Randomly cut springs in a harmonic three-leg ladder: the zero-point energy

Atoms of mass 1 (A) and 2 (B) on the infinite three-leg ladder (A sites on the middle leg, B sites on the outer two) have one displacement x each. An A site (1/3 of all) has 2 middle bonds and 2 rung bonds, and a B site has 2 outer bonds and 1 rung bond. A bond costs ½K(x_i − x_j)², with K = 2 (middle), 2 (outer) and 1 (rung), and each site has a tether 4x². Independently, with probability 1/2, each bond is removed.
Bound the quantum ground-state energy per atom, e, with ħ = 1.

Bounds and ranges, including those in percent, are rounded outwards (lower ends down, upper ends up). Gaps and other percentages come from the printed bounds.

Let ξ = 1 or 0 be the factor on a bond's stiffness, so that ξ_k = ⟨ξᵏ⟩ = 1/2 for every k ≥ 1. With D the force-constant matrix in mass-weighted coordinates, e = ½ tr √D per atom. This is 1.463535 to 1.463536 if every ξ = 1, and 1.138071 to 1.138072 if every ξ = 0. It is jointly concave in the ξ's and, as a trace norm, jointly convex in their square roots. By Jensen's inequality, the uniform crystal with ξ = 1/2 gives e ≤ 1.3132, and that with ξ = 1/4 = ⟨√ξ⟩² gives e ≥ 1.2295. Raising one ξ lowers D^(−1/2), and with it the slope of e in any other, so e is also concave in the probability. Two pure domains thus give e ≥ 1/2 × 1.463535 + 1/2 × 1.138071 ≥ 1.3008.

At most μ₀ = 1 mode per atom can have ω > 0. The moments μ_k = tr Dᵏ per atom are sums over closed walks on the springs. Staying on one has the weight K(1/m_i + 1/m_j), and stepping to another at the same atom ±K/m (a tether is a spring with one end fixed). Using one bond j times brings a factor ξ_j:
μ₁ = 16/3 + (11/3)ξ₁ = 43/6
μ₂ = 32 + (136/3)ξ₁ + (19/2)ξ₂ + (34/3)ξ₁² = 249/4
μ₃ = 640/3 + 464ξ₁ + 190ξ₂ + 240ξ₁² + (347/12)ξ₃ + 94ξ₁ξ₂ + 26ξ₁³ = 15397/24
μ₄ = 1536 + (13568/3)ξ₁ + (8176/3)ξ₂ + 3584ξ₁² + 828ξ₃ + 2752ξ₁ξ₂ + 800ξ₁³ + (795/8)ξ₄ + (1228/3)ξ₁ξ₃ + 195ξ₂² + (1424/3)ξ₁²ξ₂ + (112/3)ξ₁⁴ = 120327/16

Now 2e sums ω over the modes, and μ_k sums ω²ᵏ. By Hölder's inequality, e ≤ ½√(μ₀μ₁) ≤ 1.3386 and e ≥ ½√(μ₁³/μ₂) ≥ 1.2158. Polynomials that are nonnegative for ω ≥ 0 and have no odd power beyond ω, summed over the modes, do better:
(ω − 3)⁴(ω² + 12ω + 45) = ω⁶ − 45ω⁴ + 1215ω² − 3888ω + 3645 ≥ 0, so 7776e ≤ 3645μ₀ + 1215μ₁ − 45μ₂ + μ₃, or e ≤ 1.3109.
ω(ω − 3)⁴(ω³ + 12ω² + 52.2ω + 86.4) = ω⁸ − 37.8ω⁶ + 567ω⁴ − 5103ω² + 6998.4ω ≥ 0, so 13996.8e ≥ 5103μ₁ − 567μ₂ + 37.8μ₃ − μ₄, or e ≥ 1.2864.

Such polynomials with n double roots need the moments up to μ_2n, and the best roots are Gauss nodes. The moments are exact, from an expansion in the fluctuations of ξ with the listed number of terms.
n | μ_2n/μ_(2n−1) | terms | e ≥ | e ≤ | gap/upper bound | seconds from n − 1 to n
2 | 11.7 | 164 | 1.2967 | 1.3085 | 0.90% | 0.002
3 | 13.6 | 961 | 1.30596 | 1.30705 | 0.083% | 0.004
4 | 14.6 | 5138 | 1.306849 | 1.306960 | 0.0085% | 0.01
5 | 15.1 | 25790 | 1.306941 | 1.306953 | 0.00092% | 0.07
6 | 15.5 | 124263 | 1.306950 | 1.306953 | 0.00023% | 0.4
In all, 1.306950 ≤ e ≤ 1.306953.

The random mixture lies 0.472% to 0.473% above two pure domains. At other probabilities, with n = 7:
probability | μ₁ | μ₂ | e ≥ | e ≤ | excess over domains
0.1 | 259/30 | 90.53 | 1.433144 | 1.433145 | 0.150% to 0.151%
0.25 | 97/12 | 79.5 | 1.386705 | 1.386707 | 0.328% to 0.329%
0.75 | 6.25 | 557/12 | 1.224122 | 1.224123 | 0.384% to 0.385%
0.9 | 5.7 | 11279/300 | 1.172887 | 1.172888 | 0.193% to 0.194%